The 5dπ level of LiH³⁺ at R = 15 bohr

An electron in ℝ³ has H = −½Δ − 3/r_A − 1/r_B in atomic units, with A and B fixed 15 apart. In ξ = (r_A+r_B)/15 and η = (r_B−r_A)/15, 5dπ has axial angular momentum m = 1, 2 nodes in ξ and one node in η. We enclose the 5dπ eigenvalue E.

Bounds are rounded outwards (lower ones down, upper ones up). Gaps and percentages come from the printed numbers, unless stated otherwise.

At R = 0 the level is the 5d state of charge 4, at −8/25. 4pπ and 5dπ never cross, so at large R they end at −9/32 (n = 4 on A) and −9/50 (n = 5 on A), 5dπ with parabolic numbers n₁ = 2, n₂ = 1.

With E = −(2/225)p², 2r_Ar_B(H−E) splits into
X = −∂(ξ²−1)∂ + 1/(ξ²−1) + p²(ξ²−1) − 60ξ on ξ > 1 and Y = −∂(1−η²)∂ + 1/(1−η²) + p²(1−η²) − 30η on |η| < 1.
Let α be X's third eigenvalue, and β Y's second. Both grow with p, and they cancel at the p of 5dπ. So any p and λ with α ≥ λ ≥ −β prove E ≥ −(2/225)p², and the reverse inequalities prove the reverse.

For a lower bound take p = 5.15 and λ = −14.8, and put ν = 60/2p = 600/103 and x = 10.3(ξ−1). Expand in Laguerre functions, f = √x e^(−x/2) Σ cₖLₖ⁽¹⁾(x), whose squared norms go as the binomials C(k+1,1). X is the diagonal 20.6(k+1) − ν(ν−1) − 60, plus D†D with D = x d/dx + x/2 − 497/103, minus 5.15/(x+20.6). D†D is a sum of squares that link neighbouring k. The last term is −1/4 plus more squares, since f²x/(x+20.6) is the minimum of (f−d)² + xd²/20.6 over a second series d with coefficients dₖ. Dropping the squares that reach k ≥ 4 can only lower X + 14.8. It leaves a diagonal tail ≥ 29.4 and this form, exact in the proof and rounded here:
−52.96c₀² − 64.72c₁² − 35.27c₂² + 35.37c₃² + (4.325c₀ + 2c₁)² + 2(3.325c₁ + 3c₂)² + 3(2.325c₂ + 4c₃)² + 0.25(c₀ − d₀)² + 0.5(c₁ − d₁)² + 0.75(c₂ − d₂)² + (c₃ − d₃)² + 0.02427(d₀ − d₁)² + 0.07282(d₁ − d₂)² + 0.1456(d₂ − d₃)².
Gaussian elimination, here and below on the exact form, gives the pivots 0.274 (d₀), −34.2 (c₀), 0.595 (d₁), −36.3 (c₁), 0.960 (d₂), 10.0 (c₂), 1.12 (d₃), 6.17 (c₃). Each negative one counts an eigenvalue under λ, and with 2 negative pivots, α ≥ −14.8.

On series Σ (2l+1)uₗPₗ⁽¹⁾(η) of associated Legendre functions, Y − 14.8 has the form Σ C(l+1,2)[(2l+1)(l²+l−44.8)uₗ² + 30(l+2)(uₗ−uₗ₊₁)² + 26.5225(l+2)(l+3)(uₗ−uₗ₊₂)²/(2l+3)]. Dropping the squares that reach l ≥ 10 leaves a tail ≥ 65.2 and this symmetric 9×9 band matrix:
l | diagonal | to l+1 | to l+2 | pivot
1 | 25.25 | −90 | −63.65 | 25.3
2 | 95.34 | −360 | −227.3 | −225
3 | 476.5 | −900 | −530.5 | 1844
4 | 1708 | −1800 | −1013 | 1886
5 | 4752 | −3150 | −1714 | 2708
6 | 11112 | −5040 | −2673 | 4165
7 | 22949 | −7560 | −3932 | 7721
8 | 37680 | −10800 | – | 15768
9 | 53378 | – | – | 32704
With one negative pivot, β ≥ 14.8 and E ≥ −(2/225)(5.15)² ≥ −0.2358.

For an upper bound keep every square, but set the coefficients with k ≥ 4 or l ≥ 10 to zero, which can only raise α and β. At p = 5.1, λ = −15 and ν = 100/17, X + 15 gives
−53.57c₀² − 66.34c₁² − 38.31c₂² + 30.52c₃² + (4.382c₀ + 2c₁)² + 2(3.382c₁ + 3c₂)² + 3(2.382c₂ + 4c₃)² + 4(1.382c₃)² + 0.25(c₀ − d₀)² + 0.5(c₁ − d₁)² + 0.75(c₂ − d₂)² + (c₃ − d₃)² + 0.02451(d₀ − d₁)² + 0.07353(d₁ − d₂)² + 0.1471(d₂ − d₃)² + 0.2451d₃²,
with pivots 0.275 (d₀), −34.3 (c₀), 0.596 (d₁), −37.2 (c₁), 0.962 (d₂), 7.91 (c₂), 1.37 (d₃), −16.3 (c₃), so α < −15. Y − 15 gives Σ C(l+1,2)[(2l+1)(l²+l−45)uₗ² + 30(l+2)(uₗ−uₗ₊₁)² + 26.01(l+2)(l+3)(uₗ−uₗ₊₂)²/(2l+3)]:
l | diagonal | to l+1 | to l+2 | pivot
1 | 23.42 | −90 | −62.42 | 23.4
2 | 87.94 | −360 | −222.9 | −258
3 | 456.6 | −900 | −520.2 | 1686
4 | 1666 | −1800 | −993.1 | 1773
5 | 4676 | −3150 | −1681 | 2441
6 | 10986 | −5040 | −2622 | 3117
7 | 22756 | −7560 | −3856 | 1329
8 | 42927 | −10800 | – | −111993
9 | 75338 | – | – | 88419
With 2 negative pivots, β < 15 and E < −0.2312.

Keeping N Laguerre and L Legendre terms, and tuning p, gives these bounds on E. The spreads are the distances between the two bounds on α, and on β, at the true p.
N | L | α spread | β spread | lower | upper | gap/(−E) | time
0 | 0 | – | – | −0.556 | none | – | 8 ms
4 | 3 | 0.2 | 40 | −0.384 | −0.187 | 84% | 10 ms
4 | 5 | 0.2 | 10 | −0.261 | −0.220 | 18% | 10 ms
4 | 7 | 0.2 | 3 | −0.244 | −0.232 | 5.1% | 9 ms
4 | 9 | 0.2 | 0.08 | −0.2345 | −0.2334 | 0.47% | 10 ms
5 | 11 | 0.0002 | 0.0008 | −0.2337375 | −0.2337338 | 0.0016% | 20 ms
6 | 13 | 4×10⁻⁷ | 3×10⁻⁶ | −0.233734330 | −0.233734315 | 6.4×10⁻⁶% | 10 ms
The first row, with no squares, solves 12p + 30/p − 900/p² = 84.25. With long cuts but one whole group of squares omitted, the bound is −0.361 without 30(1−η) (54% too low), −0.324 without p²(1−η²) (39% too low), −0.274 without D†D (17% too low) and −0.23393 without the differences of the dₖ (0.084% too low).

Uncertified, the eigenfunctions of X and Y for 5dπ have ⟨ξ⟩ = 1.610, ⟨ξ²⟩ = 2.847, ⟨η⟩ = 0.616 and ⟨η²⟩ = 0.443. So ⟨1/r_A⟩ = (2/15)(1.610 + 0.616)/(2.847 − 0.443) = 0.123, ⟨1/r_B⟩ = (2/15)(1.610 − 0.616)/(2.847 − 0.443) = 0.0551. Their unrounded values give ⟨−½Δ⟩ = 0.192 and, by the virial theorem, dE/dR = 0.0028.

Changing B's charge at R = 15, cuts that reach a gap of 0.01% before rounding give:
Z_B | p | N | L | E
0 | 4.5 | 5 | 11 | [−0.18001, −0.17999]
0.25 | 4.7 | 5 | 11 | [−0.19318, −0.19317]
0.5 | 4.8 | 5 | 11 | [−0.20653, −0.20651]
0.75 | 5.0 | 5 | 11 | [−0.22004, −0.22003]
1 | 5.1 | 5 | 11 | [−0.23374, −0.23373]
1.25 | 5.3 | 5 | 11 | [−0.24763, −0.24762]
1.5 | 5.4 | 5 | 11 | [−0.26174, −0.26172]